A correlation in the four-state Potts antiferromagnet on the hyperoctagon lattice

The infinite hyperoctagon lattice has sites A, B, C and D in each cell (x,y,z). The bonds are A–B, A–C(1,0,0), A–D(0,0,−1), B–C, B–D, C–D(0,1,0) and their translates, where a bare letter means cell 0. Each site has one of the colours a, b, c, d, and δᵢⱼ is 1 for equal colours and 0 otherwise. The Boltzmann weight has a factor (1/8)^δᵢⱼ for each bond. Bound ⟨δᵢⱼ⟩ on sites A and B, averaged over the lattice's symmetries, in any periodic Gibbs state.

Bounds are rounded outwards (lower ones down, upper ones up), and the gaps between them come from the printed numbers.

Averaging over lattice symmetries and permuting the colours keeps a state Gibbs. In a Gibbs state any finite set of free sites has Boltzmann probabilities given its boundary (the Dobrushin–Lanford–Ruelle equations), but the boundary's distribution is unknown. So any quantity's average lies between its least and greatest conditional mean, and terms that average to zero by symmetry may be added to it first. The tables give these conditional means, with one boundary state for each distinct row of means, and in each ⟨X⟩ is the wanted average.

Let site 0 = A be free, with the boundary 1 = B, 2 = C(1,0,0), 3 = D(0,0,−1). Take X = (δ₀₁ + δ₀₂ + δ₀₃)/3.
boundary | odds a:b:c:d | X
aaa | 1:512:512:512 | 1/1537
aab | 1:8:64:64 | 10/411
abc | 1:1:1:8 | 1/11
X is least at aaa, so ⟨X⟩ ≥ 1/1537. X is greatest at abc, so ⟨X⟩ ≤ 1/11.

Let sites 0 = A and 1 = B be free, with the boundary 2 = C(1,0,0), 3 = D(0,0,−1), 4 = C, 5 = D. Take X = δ₀₁ and Y = (δ₀₂ + δ₀₃ + δ₁₄ + δ₁₅)/4. By symmetry ⟨X⟩ = ⟨Y⟩.
boundary | X | Y | X − (2/5)(X − Y) | X + (1/3)(X − Y)
aaaa | 0.058 | 0.007 | 0.038 | 0.075
aaab | 0.054 | 0.036 | 0.047 | 0.060
aabb | 0.03470 | 0.00457 | 0.02265 | 0.045
aabc | 9/323 | 74/2907 | 0.027 | 0.029
abab | 65/841 | 137/1682 | 0.079 | 383/5046
abac | 1/25 | 1/18 | 0.046 | 0.035
abcd | 1/74 | 11/296 | 0.023 | 0.006
X − (2/5)(X − Y) is least at aabb, so ⟨X⟩ ≥ 0.0226. X + (1/3)(X − Y) is greatest at abab, so ⟨X⟩ ≤ 383/5046.

Let sites 0 = A, 1 = B and 2 = C be free, with the boundary 3 = C(1,0,0), 4 = D(0,0,−1), 5 = D, 6 = A(−1,0,0), 7 = D(0,1,0). Take X = (δ₀₁ + δ₁₂)/2, Y = δ₀₂, V = (δ₀₅ + δ₁₃ + δ₁₄ + δ₁₆ + δ₁₇ + δ₂₅ + δ₃₄ + δ₆₇)/8 and W = (δ₀₅ + δ₂₅)/2. By symmetry ⟨Y⟩ = ⟨V⟩ and ⟨Y⟩ = ⟨W⟩.
boundary | X | Y | V | W | X + (1/58)(Y − V) − (1/20)(Y − W) | X − (1/39)(Y − V) + (1/661)(Y − W)
aaaaa | 0.05402 | 0.43182 | 0.28957 | 0.00680 | 0.035 | 0.05102
aaaab | 0.0526 | 0.4041 | 0.2124 | 0.0393 | 0.038 | 0.048
aaabb | 0.0457 | 0.2661 | 0.4104 | 0.2008 | 0.040 | 0.049
aaabc | 0.043 | 0.216 | 0.291 | 0.260 | 0.044 | 0.045
aabaa | 0.03064 | 0.38848 | 0.58788 | 0.39024 | 0.02729 | 0.036
aabab | 0.0375 | 0.3617 | 0.3742 | 0.2266 | 0.031 | 0.038
aabac | 0.0296 | 0.3781 | 0.4467 | 0.4537 | 0.032 | 0.031
aabbc | 0.0473 | 144/625 | 0.3218 | 0.2388 | 0.046 | 0.050
aabcc | 0.03779 | 0.28930 | 0.53001 | 0.40632 | 0.039 | 0.044
aabcd | 0.038 | 0.261 | 0.403 | 0.476 | 0.046 | 0.041
abaab | 0.042677 | 0.488076 | 0.161436 | 0.068877 | 0.0273 | 0.035
abaac | 0.056 | 0.326 | 0.124 | 0.074 | 0.047 | 0.051
ababc | 0.0376 | 0.2879 | 0.2314 | 0.2879 | 0.039 | 0.036
abacd | 74/1507 | 0.128 | 0.202 | 0.306 | 0.057 | 0.051
abcab | 0.023 | 0.461 | 0.329 | 0.503 | 0.0274 | 0.020
abcad | 0.032 | 0.334 | 0.308 | 0.530 | 0.042 | 0.031
X + (1/58)(Y − V) − (1/20)(Y − W) is least at aabaa, so ⟨X⟩ ≥ 0.0272. X − (1/39)(Y − V) + (1/661)(Y − W) is greatest at aaaaa, so ⟨X⟩ ≤ 0.0511.

Using every such identity gives a linear program for the boundary states' probabilities. Each row below adds one set of free sites, which replaces any that it contains. Gaps are relative to |⟨δᵢⱼ⟩ − 1/4|, the distance from random states, which is 0.214 at the last row's midpoint.
region added | unknowns | ⟨δᵢⱼ⟩ ≥ | ⟨δᵢⱼ⟩ ≤ | gap | time
each single site | 3 | 0.0006 | 0.091 | 42% | <0.01 s
A, B | 9 | 0.022 | 0.076 | 25% | <0.01 s
A, B, C | 31 | 0.027 | 0.049 | 10% | 0.03 s
A, B, C, D | 47 | 0.0273 | 0.0447 | 8.1% | 0.08 s

In row 3, the range is [0.023, 0.056] from one region and its own symmetries alone, the same with identities between single sites and [0.027, 0.049] with those between pairs. The largest shifts, in total variation, that each neighbour alone can cause in a site's distribution sum to as much as 3×7/11 ≈ 1.91, so Dobrushin's criterion does not apply. With the weight (1/8)^(δᵢⱼ) changed to w^(δᵢⱼ), row 3 gives [0.013, 0.029] at w = 1/15, [0.048, 0.072] at w = 1/5 and [0.088, 0.107] at w = 1/3.